Lowest level of a nonomino with free, repulsive and attractive walls

· A B · ·
· C D E F
G H I · ·

In the union of these 9 unit squares, a particle has the energy ∫|∇ψ|² + ∮αψ², so that ∂ψ/∂n + αψ = 0 on the boundary. Here α = −0.5 along the top of G and the top of EF; α = 0.5 along the left of G, the bottom of GHI and the top of AB; and α = 0 (free, or Neumann) on every other wall. Bound the lowest eigenvalue λ, in the continuum, and decide its sign. Which shared edges matter most to the lower bound?

Bounds are rounded outwards (lower ones down, upper ones up). Gaps and losses come from the printed numbers.

A constant ψ gives λ ≤ (0.5×6 − 0.5×3)/9 = 1/6. Along a straight run of squares, the energy per unit probability is at least the lowest level of an interval with the same length and end coefficients.

direction | runs | length | α at the ends | level ≥
along x | AB | 2 | 0, 0 | 0
along x | CDEF | 4 | 0, 0 | 0
along x | GHI | 3 | 0, 0.5 | 0.108
along y | ACH, BDI | 3 | 0.5, 0.5 | 0.264
along y | E, F | 1 | −0.5, 0 | −0.596
along y | G | 1 | −0.5, 0.5 | −0.25

No square's two runs are cheaper than E's, so slicing gives λ ≥ −0.596.

From above, try a piecewise bilinear ψ with these corner values:

 ·  2  2  2  ·  ·
 ·  2  3  6 14 17
 1  2  3  5 11 13
 1  1  2  2  ·  ·

Summed over A to I, ∫|∇ψ|² = (4 + 60 + 6 + 40 + 322 + 112 + 4 + 12 + 34)/6 = 99 and ∫ψ² = (184 + 408 + 228 + 670 + 3076 + 6862 + 58 + 150 + 340)/36 = 998/3. The integral of ψ² is 1046/3 where α = −0.5 and 49/3 where α = 0.5. So λ ≤ −403/1996 ≤ −0.2019.

Hersch's method gives each shared edge its own number p, and adds p∫ψ² over that edge to the energy on one side and −p∫ψ² on the other, which changes nothing in total. Each square then separates into intervals with these Robin coefficients at their ends (α at walls), and λ is at least the lowest square's level. The table gives each interval's two coefficients and its ground state, with rounded constants and coordinates measured within the square, and adds up the exact levels, each rounded down.

square | x ends: ground state | y ends: ground state | level ≥
A | (0, −0.494): cosh(0.766x) | (−0.098, 0.5): cos(0.557y + 0.17) | −0.588 + 0.310 = −0.278
B | (0.494, 0): cos(0.650(1−x)) | (−0.76, 0.5): cosh(0.835(1−y) + 0.69) | 0.422 − 0.698 = −0.276
C | (0, −0.493): cosh(0.765x) | (0.223, 0.098): cos(0.556y − 0.38) | −0.586 + 0.309 = −0.277
D | (0.493, −1.196): cosh(1.28x + 0.41) | (0.784, 0.76): cos(1.17y − 0.59) | −1.641 + 1.364 = −0.277
E | (1.196, −0.358): sin(0.565x + 0.44) | (0, −0.5): cosh(0.772y) | 0.318 − 0.596 = −0.278
F | (0.358, 0): cos(0.565(1−x)) | (0, −0.5): cosh(0.772y) | 0.319 − 0.596 = −0.277
G | (0.5, −0.352): sinh(0.163x + 0.34) | (0.5, −0.5): exp(0.5y) | −0.027 − 0.250 = −0.277
H | (0.352, −0.556): cosh(0.654x + 0.60) | (0.5, −0.223): cos(0.389y − 0.91) | −0.429 + 0.151 = −0.278
I | (0.556, 0): cos(0.683(1−x)) | (0.5, −0.784): cosh(0.862y + 0.66) | 0.466 − 0.744 = −0.278

Hence λ ≥ −0.278, set by A, E, H and I. Subdividing tightens this. Each row below uses the optimal p on its grid for the lower bound, and Rayleigh–Ritz with piecewise biquadratic functions for the upper one. The best trial state's kinetic energy is 0.329. Graded parts grow as 1:3:5:… from both ends.

parts per side | numbers p | functions | lower | upper | gap/kinetic energy | time
1 | 10 | 53 | −0.277 | −0.257 | 6.1% | 10 ms
2 equal | 56 | 177 | −0.272 | −0.260 | 3.6% | 20 ms
4 graded | 256 | 641 | −0.2655 | −0.2626 | 0.88% | 40 ms
8 graded | 1088 | 2433 | −0.26376 | −0.26300 | 0.23% | 0.1 s
16 graded | 4480 | 9473 | −0.26326 | −0.26306 | 0.061% | 0.5 s

The attraction pulls λ below zero, which the bilinear trial state is the first to prove.

The undivided squares give −0.2765 with optimal p. Here one edge at a time is held at p = 0, a plain Neumann cut, and the others are re-optimized.

edge | size of its best p | λ ≥ | loss
D–E | 1.20 | −0.5956 | 0.3191
E–F | 0.36 | −0.5956 | 0.3191
D–I | 0.78 | −0.3138 | 0.0373
B–D | 0.76 | −0.3124 | 0.0359
H–I | 0.56 | −0.2834 | 0.0069
A–B | 0.49 | −0.2825 | 0.0060
C–D | 0.49 | −0.2822 | 0.0057
G–H | 0.35 | −0.2790 | 0.0025
C–H | 0.22 | −0.2775 | 0.0010
A–C | 0.10 | −0.2768 | 0.0003